A one-dimensional cluster A₂B₂ with contact forces

The real line holds two bosons A of mass 5 and two bosons B of mass 1. H = Σpᵢ²/2mᵢ + Σgᵢⱼδ(xᵢ − xⱼ) over six pairs (ħ = 1), where g(AA) = 1, g(AB) = −4 and g(BB) = −1. Is A₂B₂ stable, and where is the bottom E of its spectrum?

Decimal bounds, including those on the margin of stability, are rounded outwards (lower ones down, upper ones up). Percentages come from the printed bounds.

A pair of reduced mass μ has the cusp exp(−κ|x|), with κ = −μg: κ(AA) = −1 × 5/2 = −5/2, κ(AB) = 4 × 5/6 = 10/3 and κ(BB) = 1 × 1/2 = 1/2. So AB is bound at −½ × 10/3 × 4 = −20/3 and B₂ is bound at −½ × 1/2 × 1 = −1/4.

Hall–Post: the internal kinetic energy is the sum of the pairs' relative ones with weights (mᵢ + mⱼ)/12, and each weight divides that pair's energy. Dropping the AA repulsion leaves E ≥ −4 × (20/3)/(1/2) − (1/4)/(1/6) = −329/6 ≥ −54.8334.

Barta: E is at least the least Hψ/ψ of any positive ψ. The product ψ of the six cusps cancels every δ, and decays in each gap at the rate a = Σκ of the pairs spanning it. With vᵢ = −∂ᵢ ln ψ/mᵢ, the four orderings up to reflection have
ordering | a | v | Hψ/ψ = −Σ½mv² | probability
AABB | 25/6, 40/3, 43/6 | −5/6, −11/6, 37/6, 43/6 | −125/72 − 605/72 − 1369/72 − 1849/72 = −329/6 | 0.1400
ABAB | 25/6, 14/3, 43/6 | −5/6, −1/2, −1/2, 43/6 | −125/72 − 1/8 − 5/8 − 1849/72 = −169/6 | 0.3999
ABBA | 25/6, 14/3, 25/6 | −5/6, −1/2, 1/2, 5/6 | −125/72 − 1/8 − 1/8 − 125/72 = −67/18 | 0.3439
BAAB | 43/6, 14/3, 43/6 | −43/6, 1/2, −1/2, 43/6 | −1849/72 − 5/8 − 5/8 − 1849/72 = −947/18 | 0.1162
The least value, in AABB, proves E ≥ −329/6 ≥ −54.8334. The probabilities go as 1/Πa, halved for ABBA and BAAB with no separate mirror image, and averaging with their unrounded values gives E ≤ −26.3339.

The v need not be a gradient. Squaring ∂ᵢ + mᵢvᵢ proves E ≥ −max Σ½mv² whenever the separation speeds of two neighbours, before and after their exchange, add up to at least −2g: −2 for AA, 8 for AB and 2 for BB. The optimum rounds to this, with v reversed and negated in mirror images.
ordering | v | Σ½mv²
AABB | −0.58, −1.58, 4.9, 5.9 | 36.492
ABAB | −2.15, −0.59, 0.93, 6.74 | 36.60635
ABBA | −2.69, −0.5, 0.5, 2.69 | 36.4305
BAAB | −5.94, 0.5, −0.5, 5.94 | 36.5336
In AABB, for instance, AA has 2 × (−1) = −2, AB has 6.48 + 1.52 = 8 with ABAB and BB has 2 × 1 = 2. Hence E ≥ −36.60635.

For an upper bound, let the rate in a gap depend freely on the two groups that it separates: a = 7.9 for A–AB₂, 6.5 for B–A₂B, 12.2 for A₂–B₂ and 8.2 for AB–AB.
ordering | probability | v | Σ½mv² | contacts Σga
AABB | 0.2497 | −1.58, −0.86, 5.7, 6.5 | 45.46 | 7.9 − 48.8 − 6.5 = −47.4
ABAB | 0.3716 | −1.58, −0.3, 0.34, 6.5 | 27.70 | −31.6 − 32.8 − 26 = −90.4
ABBA | 0.1529 | −1.58, −0.3, 0.3, 1.58 | 12.57 | −31.6 − 8.2 − 31.6 = −71.4
BAAB | 0.2258 | −6.5, −0.34, 0.34, 6.5 | 42.83 | −26 + 8.2 − 26 = −43.8
The unrounded entries give E ≤ −32.9947, and sums of 3, 8 and 24 such functions, with identical particles told apart and then symmetrized, give −33.1869, −33.9496 and −34.0305 (1.4 s).

Against E ≤ −34.0305, relative gaps are 61% for Hall–Post, 61% for Barta and 7.4% for the unrounded v, whose bound is −36.5346 (10 ms). Dropping the AA repulsion lowers that to −39.329. Uncertified, the optimum's multipliers (and the trial state) give probability 0.312 (0.371) to ABAB, 0.328 (0.273) to AABB and 0.282 (0.234) to BAAB, the trial state's three likeliest orderings, while ⟨δ⟩ is 1.92 (3.35) for AA, 4.50 (4.29) for AB and 3.02 (2.93) for BB.

The same bound on the fragments gives thresholds of at least −16.0590 for B + A₂B, at least −15.2939 for A + AB₂, −40/3 for AB + AB and −1/4 for A₂ + B₂. So A₂B₂ is stable, by at least 17.9715, or about 53% of |E|.